Three proposed lower bounds for Rg⁶⁴⁺

In atomic units and in the continuum, 47 electrons around a fixed charge 111 have H = Σ (pᵢ²/2 − 111/rᵢ) + Σ 1/rᵢⱼ, with 1081 pairs. E is the lowest energy.
Test these claims.
(a) The shells hold 2, 8, 18, 19. Each electron is screened by those in lower shells and by half of the others in its own, so E ≥ −2·110.5²/2 − 8·105.5²/8 − 18·92.5²/18 − 19·74²/32.
(b) 1/rᵢⱼ ≥ 1/(rᵢ + rⱼ) ≥ (1/rᵢ + 1/rⱼ)/4 reduces the nuclear charge by 46/4, and filling shells gives E ≥ −99.5²·(2 + 8/4 + 18/9 + 19/16)/2.
(c) Bazley's projection gives a pair a repulsion of at least 1776/35, from ⟨r₁₂⟩ = 35/1776. With 1081 pairs added to the bare shells, E ≥ −(12321/2)·(2 + 8/4 + 18/9 + 19/16) + 1081·1776/35.

Final and intermediate bounds are rounded outwards (lower ones down, upper ones up) unless marked otherwise. The gap comes from the printed bounds.

1. A trial state. For this bound, take the filling 1s² 2p⁶ 2s² 3d¹⁰ 3s² 3p⁶ 4f¹⁴ 4s² 4p³, which needn't be the atom's own. Average over determinants and drop exchange. By Newton's theorem each pair repels by at most ⟨1/r⟩ of its later member, so each subshell sees a point charge Z* and can be hydrogenic. Within a nodeless one there is a further factor 1 − C(4n, 2n)/16ⁿ, at most 5/8 for 1s, 0.73 for 2p, 0.78 for 3d and 0.81 for 4f. Some combination of hydrogenic 2p, 3p and 4p is orthogonal to the 2p and 3p already chosen, and serves as 4p with energy at most −Z*²/32; likewise for 2s, 3s, 3p and 4s.
1s²: Z* = 111 − 5/16 = 110.6875, energy −2·110.6875²/2 ≤ −12251
2p⁶: Z* = 111 − 2 − 2.5·0.73 = 107.175, energy −6·107.175²/8 ≤ −8614
2s²: Z* = 111 − 8 − 0.5 = 102.5, energy −2·102.5²/8 ≤ −2626
3d¹⁰: Z* = 111 − 10 − 4.5·0.78 = 97.49, energy −10·97.49²/18 ≤ −5280
3s²: Z* = 111 − 20 − 0.5 = 90.5, energy −2·90.5²/18 ≤ −910
3p⁶: Z* = 111 − 22 − 2.5 = 86.5, energy −6·86.5²/18 ≤ −2494
4f¹⁴: Z* = 111 − 28 − 6.5·0.81 = 77.735, energy −14·77.735²/32 ≤ −2643
4s²: Z* = 111 − 42 − 0.5 = 68.5, energy −2·68.5²/32 ≤ −293
4p³: Z* = 111 − 44 − 1 = 66, energy −3·66²/32 ≤ −408
The sum is −35519, and rounding up, E ≤ −35510.

2. A bound that holds. Without repulsion the levels −12321/(2n²) fill as 2, 8, 18, 19, so E ≥ −(12321/2)·(2 + 8/4 + 18/9 + 19/16) ≥ −44280.

3. The claims.
(a) comes to −35150 (rounded down), and is false: the trial state lies at least 360 below it. Newton's theorem makes that the most screening, not the least, so the number is an upper bound.
(b) comes to about −35580, which the bounds here don't decide, though a numerical estimate of E, −36860 (uncertified), is below it. The argument fails. The second inequality is reversed: at the radii 1/111 and 16/111 its sides are 6.53 and 29.5.
(c) comes to 10570 (rounded down), and is false: the trial state lies at least 46080 below it. The projection only counts pairs with both electrons in 1s, and at most one of the 1081 is there.

Result: −44280 ≤ E ≤ −35510. The gap is 24.7% of the trial state's total binding, 35510.